Rydberg blockade on a 25-site patch of the honeycomb lattice, at detuning Δ = 0.5

25 atoms sit on a triangular grid of spacing 1 (dots are empty):
 .   .   1   .   .   .   .
   .   2   .   3   4   .   .
 .   .   5   6   .   .   .
   .   7   .   8   9   .   .
10   .  11  12   .  13  14
  15  16   .  17  18   .  19
 .   .  20  21   .  22   .
  23  24   .   .  25   .   .
A radius of 1.9 blockades 72 pairs. No such pair may be doubly excited. In units of half the Rabi frequency, H = −Σ σˣᵢ − Δk on the allowed configurations, where k counts excited atoms and Δ = 0.5. Bound the lowest energy E₀.

Bounds, including those on Hψ/ψ, ⟨k⟩ and the cliques' levels, are rounded outwards (lower ones down, upper ones up). Widths come from the printed bounds.

Keeping the blockade only inside the cliques {1,3}, {2,5,6,7}, {4,9}, {8,11,12,17}, {10,15}, {13,14,19}, {16,20,21,24}, {18,22,25}, {23} enlarges the space, which can only lower the energy. Each clique is then a superatom whose drive grows as √size, with lowest level −(0.5 + √(0.25 + 4×4))/2 > −2.266, −(0.5 + √(0.25 + 4×3))/2 = −2, −(0.5 + √(0.25 + 4×2))/2 > −1.687 and −(0.5 + √(0.25 + 4×1))/2 > −1.281, so E₀ ≥ −3×2.266 − 2×2 − 3×1.687 − 1.281 = −17.14.

Off-diagonal elements are ≤ 0, so E₀ ≥ min Hψ/ψ for any ψ > 0 (Barta). The N(k) configurations with k excitations leave at most F(k) atoms free to be excited. Take ψ = 0.65ᵏ. Then Hψ/ψ (last column) is lowest for an excited set that leaves the most free:
k | N | such a set | its free atoms | F | −k/0.65 − 0.5k − 0.65F ≥
0 | 1 | {} | {1…25} | 25 | −16.25
1 | 25 | {1} | {4,6…25} | 21 | −15.69
2 | 228 | {1,4} | {7,8,10…25} | 18 | −15.78
3 | 979 | {1,4,10} | {8,11,12,13,14,17…25} | 14 | −15.22
4 | 2138 | {1,4,10,23} | {8,11,12,13,14,17,18,19,21,22,25} | 11 | −15.31
5 | 2436 | {1,4,7,15,24} | {8,13,14,17,18,19,22,25} | 8 | −15.4
6 | 1414 | {1,4,7,8,14,22} | {15,20,21,23,24} | 5 | −15.49
7 | 370 | {1,4,7,8,14,15,22} | {21,24} | 2 | −15.57
8 | 24 | {1,4,7,8,14,15,21,22} | {} | 0 | −16.31
So this ψ gives E₀ ≥ −16.31. From above, ψ = 0.65ᵏ weights the rows by N×0.4225ᵏ ≈ 1, 10.6, 40.7, 73.8, 68.1, 32.8, 8.04, 0.889, 0.0244. The unrounded weights give ⟨k⟩ ≥ 3.409, so E₀ ≤ −(0.5 + 2/0.65)⟨k⟩ ≤ −12.19.

Now let ψ be any function of k. Barta gives E₀ ≥ −15.4 if every ratio r(k) = ψ(k+1)/ψ(k) has F(k)r(k) ≤ 15.4 − 0.5k − k/r(k−1). Rounding each down:
  r(0) = 15.4/25 → 0.616
  r(1) = (15.4 − 0.5 − 1/0.616)/21 → 0.6322
  r(2) = (15.4 − 1 − 2/0.6322)/18 → 0.6242
  r(3) = (15.4 − 1.5 − 3/0.6242)/14 → 0.6495
  r(4) = (15.4 − 2 − 4/0.6495)/11 → 0.6583
  r(5) = (15.4 − 2.5 − 5/0.6583)/8 → 0.663
  r(6) = (15.4 − 3 − 6/0.663)/5 → 0.67
  r(7) = (15.4 − 3.5 − 7/0.67)/2 → 0.7261
and finally 15.4 − 4 − 8/0.7261 ≈ 0.38 ≥ 0. This is a tridiagonal eigenproblem with squared off-diagonals (k+1)F(k) = 25, 42, 54, 56, 55, 48, 35, 16. Rayleigh's upper bound replaces F(k) by its mean (k+1)N(k+1)/N(k), giving 25, 2²×228/25 ≈ 36.5, 3²×979/228 ≈ 38.6, 4²×2138/979 ≈ 34.9, 5²×2436/2138 ≈ 28.5, 6²×1414/2436 ≈ 20.9, 7²×370/1414 ≈ 12.8, 8²×24/370 ≈ 4.15.

Or each excited atom brings its own factor:
atoms | neighbours | factor | true occupation ≈
1, 19, 23 | 1: {2,3,5} | 0.81 | 0.25
4, 10, 25 | 4: {3,6,9} | 0.77 | 0.36
2, 14, 24 | 2: {1,5,6,7} | 0.64 | 0.22
3, 15, 22 | 3: {1,4,5,6,8} | 0.67 | 0.11
5, 13, 20 | 5: {1,2,3,6,7,8,11} | 0.47 | 0.05
7, 9, 21 | 7: {2,5,6,10,11,12,16} | 0.64 | 0.08
6, 16, 18 | 6: {2,3,4,5,7,8,9,12} | 0.54 | 0.03
8, 11, 17 | 8: {3,5,6,9,11,12,13,17} | 0.61 | 0.12
12 | 12: {6,7,8,9,11,16,17,18,21} | 0.47 | 0.09
Of the 7615 configurations, none is worse than the first of these three:
  none excited, all free: −3×0.81 − 6×0.64 − 3×0.67 − 3×0.77 − 4×0.47 − 3×0.54 − 3×0.61 ≥ −15.920
  {4,5,10,12,13,20,25} excited, none free: −3.5 − 3/0.77 − 4/0.47 ≥ −15.907
  {1,6,10,11,14,21,22,23} excited, none free: −4 − 2/0.81 − 1/0.54 − 1/0.77 − 1/0.61 − 2/0.64 − 1/0.67 ≥ −15.877
So E₀ ≥ −15.920, against −16.31 with one factor.

Barta's and Rayleigh's bounds, each optimized separately, with parameters counted after symmetry and widths relative to the 8.7936 that driving provably gains below −4:
  ψ(k), from the two tridiagonal eigenvalues (8 parameters): [−15.3973, −12.2617], 36%
  a factor per excited atom (9 parameters): [−15.8950, −12.6818], 37%
  × a function of k (16 parameters): [−14.6511, −12.6974], 22%
  × a factor per free atom (25 parameters, 0.2 s): [−13.2981, −12.7815], 5.9%
  × pair factors at distance 2 in the blockade graph (59 parameters, 1 s): [−13.0435, −12.7875], 2.9%
  eigenvector (all 7615 configurations): [−12.7937, −12.7936]

Eigenvectors also give E₀ ≥ −11.9121 at Δ = 0.25 and −13.7667 at 0.75. By concavity in Δ, the ground state's ⟨k⟩ lies between 4(12.7936 − 11.9121) = 3.526 and 4(13.7667 − 12.7936) = 3.8924.